A spin-3 Bose gas with collision energies 7, 1, 0, 4: bounds for all particle numbers

N bosons of spin f = 3 share one spatial mode, so each has 7 states. With n_F the number of pairs of total spin F = 0, 2, 4, 6,
H = 7 n₀ + n₂ + 4 n₆.
Bound the ground-state energy E_N for every N, and the energy per pair e = lim 2E_N/N².

Bounds are rounded outwards (lower ones down, upper ones up). Gaps and percentages come from the printed numbers.

The energy per pair is linear in the fractions x_F of pairs with each F, and any condensate bounds it from above. In one Zeeman state the x_F are squared Clebsch–Gordan coefficients, and the energies are about 4 for |3⟩, 2.182 for |2⟩, 2.104 for |1⟩ and 2.922 for |0⟩. The lowest has x = (0, 2/7, 20/77, 5/11). Among all superpositions of two Zeeman states, the following have the two lowest interior minima. The state √p |3⟩ + √(1 − p) |−1⟩ has 4 p² + (162/77) (1 − p)² + (74/77) p(1 − p), which is 48527/30492 ≤ 1.5915 at p = 125/396. The state √p |3⟩ + √(1 − p) |−2⟩ has 4 p² + (24/11) (1 − p)² + (101/77) p(1 − p), which is 7871/4620 ≤ 1.7037 at p = 47/150. Varying all 7 amplitudes gives e ≤ 1.5761, with x ≈ (0.00055, 0.23776, 0.42807, 0.33362).

For k = 1, …, 6, the rank-k multipole's square, N + 2 Σ R_k(F) n_F with the 6j symbol R_k(F) = 7{3 3 F; 3 3 k}, isn't negative. So G_k = Σ R_k(F) x_F ≥ −1/(N − 1), which tends to 0. Minimizing over the x_F under such conditions bounds e from below. Start from e ≥ 0 at x₄ = 1, and each time impose the violated one that gains most.
1. G₁ = (−12 x₀ − 9 x₂ − 2 x₄ + 9 x₆)/12 is −1/6 there. Imposing G₁ ≥ 0 gives e ≥ 0.7272, at x₄ = 9/11 and x₆ = 2/11. In its place, G₂ (which was −0.50) would give 0.6122.
2. G₂ = (60 x₀ + 19 x₂ − 30 x₄ + 25 x₆)/60 is −1/3 there. Imposing G₂ ≥ 0 gives e ≥ 1.5714, at x₂ = 5/21, x₄ = 3/7 and x₆ = 1/3.
All 6 now hold. As Σ x_F = 1,
7 x₀ + x₂ + 4 x₆ = 11/7 + (141/77) G₁ + (195/77) G₂ + (52/11) x₀,
so for every N, (11/7) N(N − 1) − (48/11) N ≤ 2E_N ≤ 1.5761 N(N − 1).

Unrounded, the best condensate has G₁ ≈ 0, G₂ ≈ 0.00081, G₃ ≈ 0.17, G₄ ≈ 0.11, G₅ ≈ 0.21, G₆ ≈ 0.12. With its energy rounded up to 1.5761, the excess of 0.0047 over 1.5714 comes from the certificate's terms (multiplier times value in the unrounded state), led by (52/11)·0.000550 for x₀ (55%) and (195/77)·0.000812 for G₂ (44%). The other 1% is rounding.

Any q of the bosons have at least the q-particle ground energy, so that energy per pair also bounds e. It can be taken for the plain H, or after subtracting the best multiples of the G_k.
q | levels | e ≥, plain | e ≥, with G_k | gap | time
2 | 4 | 0.0000 | 1.5714 | 0.66% | <1 ms
3 | 8 | 0.4789 | 1.5714 | 0.66% | 50 ms
4 | 18 | 0.4789 | 1.5714 | 0.66% | 0.1 s
6 | 58 | 1.0637 | 1.5714 | 0.66% | 0.1 s
8 | 151 | 1.1558 | 1.5714 | 0.66% | 0.2 s
12 | 676 | 1.3264 | 1.5714 | 0.66% | 1 s
Gaps are shares of 16/7 − 1.5761, the gain over the mean pair energy. So 1.5714 ≤ e ≤ 1.5761. With the energy capped at that upper bound, the linear program proves that the optimal condensate has x₀ ≤ 0.001 and a spin per boson, √(12 G₁), of at most 0.18.

At finite N, the bounds on E_N are:
N | ≥ (same certificate) | ≥ (linear program at this N) | ≤ (diagonalization) | ≤ (condensate)
8 | 26.5 | 26.5 | 32.4 | 44.2
9 | 36.9 | 36.9 | 44.8 | 56.8
12 | 77.5 | 77.5 | 87.6 | 104.1
16 | 153.6 | 153.6 | 168.0 | 189.2
24 | 381.3 | 381.3 | 403.6 | 435.1